Diffusion coefficient of a generalized exclusion process with up to 2 particles a site

Each site of an infinite chain holds 0 to 2 particles. Strings of adjacent sites change at these rates:
10 ⇌ 01: 1 both ways
11 ⇌ 02: 1 both ways
20 ⇌ 11: 1 both ways
21 ⇌ 12: 1 both ways
In equilibrium the sites are independent, and 0, 1, 2 have probabilities 1/3, 1/3, 1/3. Particles are conserved, so there is no gap: if nothing else is conserved, hydrodynamics predicts that a wave of small wave number k relaxes at the rate Dk². Bound the Green–Kubo coefficient D.

Bounds are rounded outwards (lower ones down, upper ones up). Percentages come from the printed bounds, and the one after “at least” is rounded down.

The density is 1, and the particle number's variance per site is χ = 2/3. By the Varadhan–Spohn formula, Dχ is the infimum of ΣPc(d + δG)². The sum is over the forward moves, of probability P, rate c and particle displacement d, and δG is the change in any weighted count G of local patterns. G = 0 gives Dχ ≤ (1/9) + (1/9) + (1/9) + (1/9) = 4/9, so D ≤ 2/3.

Upper bounds. Let N count a pattern, with * for any site. Scaling one count optimally removes b²/A, where b = ΣPc·d·δG and A = ΣPc·δG². For G = N(12) − N(21), the flux Pc splits by (d, δG) as (1, −1): 8/81, (1, 0): 16/81, (1, 1): 10/81, (1, 2): 2/81. The distinct gains from a pattern of up to 3 sites that contains no 0, alone or less its mirror image:
G | b | A | D ≤
N(12) | 1/27 | 5/27 | 0.6556
N(112) | 1/81 | 35/243 | 0.6651
N(122) | 1/81 | 19/243 | 0.6638
N(12) − N(21) | 2/27 | 26/81 | 0.6411
N(112) − N(211) | 2/81 | 122/729 | 0.6613
N(122) − N(221) | 2/81 | 86/729 | 0.6590

Lower bounds. Take other reversible rates a, of either sign, on the same moves, such that forward minus backward rates in a window equal h(window less its last site) − h(window less its first). Then ΣPa·δG = 0 for every G, and Cauchy–Schwarz gives Dχ ≥ (ΣPad)²/Σ(Pa²/c).
With each rule padded to 2 sites, take a = 1 for 10→01, 2 for 11→02, 2 for 20→11, 1 for 21→12. Then h = [1] + 2[2], where brackets test a pattern. So Dχ ≥ (2/3)²/(10/9), and D ≥ 3/5.
With each rule padded to 4 sites, take a = 6 for 0100→0010, 7 for 0101→0011, 5 for 0102→0012, 7 for 1100→1010, 8 for 1101→1011, 6 for 1102→1012, 5 for 2100→2010, 6 for 2101→2011, 4 for 2102→2012, 8 for 0110→0020, 9 for 0111→0021, 10 for 0112→0022, 7 for 1110→1020, 8 for 1111→1021, 9 for 1112→1022, 6 for 2110→2020, 7 for 2111→2021, 8 for 2112→2022, 8 for 0200→0110, 7 for 0201→0111, 6 for 0202→0112, 9 for 1200→1110, 8 for 1201→1111, 7 for 1202→1112, 10 for 2200→2110, 9 for 2201→2111, 8 for 2202→2112, 4 for 0210→0120, 6 for 0211→0121, 5 for 0212→0122, 6 for 1210→1120, 8 for 1211→1121, 7 for 1212→1122, 5 for 2210→2120, 7 for 2211→2121, 6 for 2212→2122. Then h = 6[*1*] + [*11] − [*12] + 8[*2*] + [*21] + 2[*22] − [1*1] + [1*2] + [11*] − 2[111] − 4[112] + [12*] + 2[121] − 2[122] + [2*1] + 2[2*2] − [21*] − 4[211] − 2[212] + 2[22*] − 2[221] − 4[222]. So Dχ ≥ (28/9)²/(616/27), and D ≥ 7/11.

Optimizing over all patterns, or all such rates, within a window:
sites | independent choices of a | D ≥ | D ≤ | seconds
2 | 2 | 0.6000 | 0.6411 | <0.01
3 | 2 | 0.6000 | 0.63996 | 0.01
4 | 8 | 0.6363 | 0.63981 | 0.04
5 | 16 | 0.6370 | 0.63979 | 0.6
6 | 54 | 0.63937 | – | 0.4

So 0.63937 ≤ D ≤ 0.63979, a width of 0.066% of the upper bound. The uncorrelated estimate G = 0 is too high by at least 4.2%. With the same rates at other densities (a on 5 sites, G on 4):
density | bound from G = 0 | D ≥ | D ≤
11/91 | 0.8475 | 0.8433 | 0.8436
5/13 | 0.7273 | 0.7104 | 0.7116
21/13 | 0.7273 | 0.7104 | 0.7116
171/91 | 0.8475 | 0.8433 | 0.8436